Two-electron density-matrix bounds for triplet HBBH with B1–B2 at 3 Å, (8e, 10o)

The model geometry, chosen for the triplet, is linear, with these bond lengths in Å: B1–B2 1.52; B1–H1, B2–H2 1.19. From there B1–B2 is set to 3 Å, the pieces moving rigidly. H is the Coulomb Hamiltonian of 8 electrons in the 10 natural orbitals of a ³B₂g CASSCF/cc-pVDZ solution, with 2 inner orbitals (1 ag, 1 b₁u) kept full. This finite model is defined by its integrals in double precision, and its lower bounds say nothing about the continuum.

Orbitals (D2h labels; main atomic weights):
1 (ag): σ(B–H); H 1s 49%, B 2s 33%
2 (b₁u): σ(B–H); H 1s 46%, B 2s 34%
3 (ag): σ(B1–B2); B 2p 49%, B 2s 49%
4 (b₁u): σ*(B1–B2); B 2s 56%, B 2p 36%
5 (b₃u): π(B1–B2); B 2p 99%
6 (b₂g): π*(B1–B2); B 2p 100%
7 (b₂u): π(B1–B2); B 2p 96%
8 (b₃g): π*(B1–B2); B 2p 97%
9 (ag): σ*(B–H); H 1s 49%, B 2p 32%
10 (b₁u): σ*(B–B, B–H); H 1s 47%, B 2p 42%

The determinant Φ with occupations |2221100000⟩ and unpaired spins up lies at −50.1718 hartree. E is H's lowest triplet eigenvalue, in millihartree (mEh) from there, and −E will be called the correlation energy. How closely does each positivity condition bound E, and what does it forbid?

Energy bounds are rounded outwards (lower ones down, upper ones up). The gaps and percentages that follow come from the printed numbers, and are rounded down where marked ≥.

⟨H⟩ is linear in the one- and two-electron density matrices (the moments), so its minimum under conditions that every state obeys is a lower bound, here certified in interval arithmetic. The minimizing moments are called the optimum. With annihilators a, occupations n = a†a and their total N, ⟨B†B⟩ ≥ 0 for any linear combination B of monomials aa (D), a†a† (Q) or a†a (G). For aaa (T1) or a†aa (T2), the three-electron terms cancel in ⟨B†B + BB†⟩ ≥ 0. With S_z = S = 1, the sum rules are ⟨X(N↑ − 5)⟩ = ⟨X(N↓ − 3)⟩ = ⟨XS₊⟩ = 0 for X = 1 or a†a. They fix 10 ↑↑, 15 ↑↓ and 3 ↓↓ electron pairs, and 10, 35 and 21 hole pairs. The 1,224 distinct moments fill blocks of these sizes.
operators | Ag | B₁g | B₂g | B₃g | Au | B₁u | B₂u | B₃u
D, Q, ΔS_z = 0 | 22 | 4 | 12 | 12 | 4 | 22 | 12 | 12
D, Q, ΔS_z = ±1 | 6 | 2 | 6 | 6 | 2 | 11 | 6 | 6
G, ΔS_z = 0 | 44 | 8 | 24 | 24 | 8 | 44 | 24 | 24
G, ΔS_z = ±1 | 22 | 4 | 12 | 12 | 4 | 22 | 12 | 12
T1, ΔS_z = ±1/2 | 75 | 36 | 57 | 57 | 36 | 75 | 57 | 57
T1, ΔS_z = ±3/2 | 16 | 12 | 16 | 16 | 12 | 16 | 16 | 16
T2, ΔS_z = ±1/2 | 255 | 108 | 181 | 181 | 108 | 255 | 181 | 181
T2, ΔS_z = ±3/2 | 75 | 36 | 57 | 57 | 36 | 75 | 57 | 57

H couples Φ by V = 117 mEh to a function with occupations |2212010000⟩ that lies Δ = 168 above it, so those two alone reach about Δ/2 − √(V² + Δ²/4) = −60. Full CI (2,610 ³B₂g functions) gives a state Ψ with the leading weights |2221100000⟩ 0.703, |2212010000⟩ 0.200, |2210210000⟩ 0.019, |2210101100⟩ 0.014, |2201120000⟩ 0.0081, |2201102000⟩ 0.0066 and occupations 1.975, 1.973, 1.699, 1.162, 0.804, 0.263, 0.049, 0.041, 0.018, 0.016. Another triplet lies only about 17 mEh higher, so an optimum may resemble a mixture of states more than Ψ. Ψ proves E ≤ −129.236 and is numerically exact, so a lower bound's gap to that is its own slack. Among cheaper upper bounds, CISD (127 functions) gives −112.8, CISDT (579 functions) gives −121.0 and CISDTQ (1,453 functions) gives −128.65, with excitations counted by orbital occupations.

In the ladder, Pauli caps each spin orbital at one electron. An eigenvalue is the least value of a condition's mean square over B with coefficients of norm 1, and the last column has those below −10⁻⁵ of the next two conditions, at each optimum.
conditions | E ≥ | gap | gap over −E | seconds | eigenvalues
D | −5381 | 5251.764 | 4064% | 1.5 | Q −3.0, G −13
D+Pauli | −3399 | 3269.764 | 2530% | 1.0 | Q −1.0, G −5.2
DQ | −1913 | 1783.764 | 1380% | 1.1 | G −2.9, T1 −0.50
DG | −151.5 | 22.264 | 17% | 2.6 | Q −0.030, T1 −0.032
DQG | −147.45 | 18.214 | 14% | 2.5 | T1 −0.018, T2 −0.024
DQG+T1 | −140.59 | 11.354 | 8.8% | 5.9 | T2 −0.010
DQG+T2 | −130.134 | 0.898 | 0.69% | 39 | T1 −0.0013
DQG+T1+T2 | −130.044 | 0.808 | 0.63% | 32 | –

D alone lets orbital 1 [σ(B–H)] hold 3.96 electrons, and Pauli closes 38% of the D gap.

The D+Pauli optimum violates Q, for example on orbitals 2 [σ(B–H)] and 4 [σ*(B1–B2)]. For B = a†₂↑a†₄↑, B†B = (1−n₂↑)(1−n₄↑) = 1 − n₂↑ − n₄↑ + n₂↑n₄↑ has the rounded mean 0.000 in Ψ, but −0.992 in that optimum. In all, Q closes 45% of the D+Pauli gap. Imposing this inequality alone gains next to nothing. All of Q on these 2 orbitals gives E ≥ −3374, or 1.7% of the gain from Q.

The DQ optimum violates G, for example on orbitals 5 [π(B1–B2)] and 6 [π*(B1–B2)]. For B = a†₅↑a₆↑, B†B = (1−n₅↑)n₆↑ = n₆↑ − n₅↑n₆↑ has the mean 0.218 in Ψ, but −1.500 in that optimum. In all, G closes 99% of the DQ gap. Imposing this inequality alone gives E ≥ −1908, or 0.3% of the gain from G. All of G on these 2 orbitals gives E ≥ −1887, or 1.5% of that gain.

The DG optimum violates Q, for example on orbitals 3 [σ(B1–B2)], 4 [σ*(B1–B2)], 5 [π(B1–B2)] and 6 [π*(B1–B2)]. Take B₁ = a†₃↑a†₄↑ and B₂ = a†₅↑a†₆↑.
rounded mean of | Ψ | DG
B₁†B₁ = (1−n₃↑)(1−n₄↑) = 1 − n₃↑ − n₄↑ + n₃↑n₄↑ | 0.001 | 0.005
B₂†B₂ = (1−n₅↑)(1−n₆↑) = 1 − n₅↑ − n₆↑ + n₅↑n₆↑ | 0.001 | 0.003
B₁†B₂ = a₄↑a₃↑a†₅↑a†₆↑ = a†₅↑a†₆↑a₄↑a₃↑ | 0.000 | 0.014
In the last column the cross term's size exceeds the Cauchy–Schwarz limit √(0.005×0.003) = 0.004. For B = B₁ − B₂, ⟨B†B⟩ = 0.005 + 0.003 − 2×0.014 = −0.020, against 0.002 in Ψ. In all, Q closes 18% of the DG gap. Imposing this 2×2 block alone gains next to nothing. All of Q on these 4 orbitals gains next to nothing.

The DQG optimum violates T1, for example on orbitals 5 [π(B1–B2)], 6 [π*(B1–B2)] and 7 [π(B1–B2)]. For B = a₇↑a₆↑a₅↑ (braces are anticommutators), {B†, B} = n₅↑n₆↑n₇↑ + (1−n₅↑)(1−n₆↑)(1−n₇↑) = 1 − n₅↑ − n₆↑ − n₇↑ + n₅↑n₆↑ + n₅↑n₇↑ + n₆↑n₇↑ has the mean 0.001 in Ψ, but −0.008 in that optimum. In all, T1 closes 38% of the DQG gap. Imposing this inequality alone gives E ≥ −147.42, or 0.4% of the gain from T1. All of T1 on these 3 orbitals gives E ≥ −147.42, or 0.4% of that gain.

The DQG optimum violates T2, for example on orbitals 3 [σ(B1–B2)], 4 [σ*(B1–B2)], 5, 7 [π(B1–B2)] and 8 [π*(B1–B2)]. Take B₁ = a†₅↑a₈↑a₇↓, B₂ = a†₄↓a₅↓a₃↓ and B₃ = a†₅↑a₄↑a₃↓, with {B₁†, B₂} = 0.
rounded mean of | Ψ | DQG
{B₁†, B₁} = (1−n₅↑)n₇↓n₈↑ + n₅↑(1−n₇↓)(1−n₈↑) = n₅↑ − n₅↑n₇↓ − n₅↑n₈↑ + n₇↓n₈↑ | 0.760 | 0.752
{B₂†, B₂} = n₃↓(1−n₄↓)n₅↓ + (1−n₃↓)n₄↓(1−n₅↓) | 0.207 | 0.197
{B₃†, B₃} = n₃↓n₄↑(1−n₅↑) + (1−n₃↓)(1−n₄↑)n₅↑ | 0.036 | 0.019
{B₁†, B₃} = [(1−n₅↑) + n₅↑]a†₇↓a†₈↑a₄↑a₃↓ = a†₇↓a†₈↑a₄↑a₃↓ | 0.076 | 0.090
{B₂†, B₃} = [n₃↓ + (1−n₃↓)]a†₅↑a†₅↓a₄↓a₄↑ = a†₅↑a†₅↓a₄↓a₄↑ | −0.061 | −0.061
For B = B₁ − 2B₂ − 6B₃, the last column gives ⟨B†B + BB†⟩ = 0.752 + 4×0.197 + 36×0.019 − 12×0.090 − 24×0.061 = −0.320, against 0.508 in Ψ. In all, T2 closes 95% of the DQG gap. Imposing this 3×3 block alone gives E ≥ −147.43, or 0.1% of the gain from T2. All of T2 on these 5 orbitals gives E ≥ −147.14, or 1.8% of that gain.

The DQG+T1 optimum violates T2, for example on orbitals 7 [π(B1–B2)] and 8 [π*(B1–B2)]. For B = a†₇↓a₈↑a₇↑, {B†, B} = n₇↑(1−n₇↓)n₈↑ + (1−n₇↑)n₇↓(1−n₈↑) = n₇↓ − n₇↑n₇↓ + n₇↑n₈↑ − n₇↓n₈↑ has the mean 0.0002 in Ψ, but −0.0016 in that optimum. In all, T2 closes 93% of the DQG+T1 gap. Imposing this inequality alone gains next to nothing. All of T2 on these 2 orbitals gains next to nothing.

The optima's moments, here and above, are uncertified. In this selection, n with no arrow counts both spins, and S is an orbital's spin.
rounded mean of | Ψ | DQG+T1+T2 | DQG+T1 | DQG | DQ
n₁ | 1.975 | 1.974 | 1.968 | 1.962 | 0.999
n₂ | 1.973 | 1.972 | 1.967 | 1.962 | 0.999
n₃ | 1.699 | 1.696 | 1.682 | 1.674 | 0.994
n₄ | 1.162 | 1.158 | 1.128 | 1.117 | 0.999
n₅ | 0.804 | 0.801 | 0.798 | 0.808 | 0.880
n₆ | 0.263 | 0.266 | 0.270 | 0.272 | 0.880
n₇ | 0.049 | 0.055 | 0.086 | 0.096 | 0.618
n₈ | 0.041 | 0.043 | 0.056 | 0.057 | 0.618
n₉ | 0.018 | 0.019 | 0.024 | 0.027 | 0.510
n₁₀ | 0.016 | 0.017 | 0.021 | 0.024 | 0.506
a†₆↑a†₆↓a₃↓a₃↑ | −0.077 | −0.075 | −0.067 | −0.065 | 0.198
a†₇↑a†₇↓a₃↓a₃↑ | −0.071 | −0.073 | −0.082 | −0.092 | −0.122
a†₅↑a†₅↓a₄↓a₄↑ | −0.061 | −0.061 | −0.056 | −0.061 | 0.148
S₄·S₅ | 0.183 | 0.180 | 0.175 | 0.177 | −0.035
S₃·S₆ | 0.057 | 0.055 | 0.055 | 0.053 | −0.033

So −130.044 ≤ E ≤ −129.236. CISD provably holds at least 112.8/147.45 ≥ 76.5% of the correlation energy by DQG, and 112.8/130.044 ≥ 86.7% by DQG+T1+T2.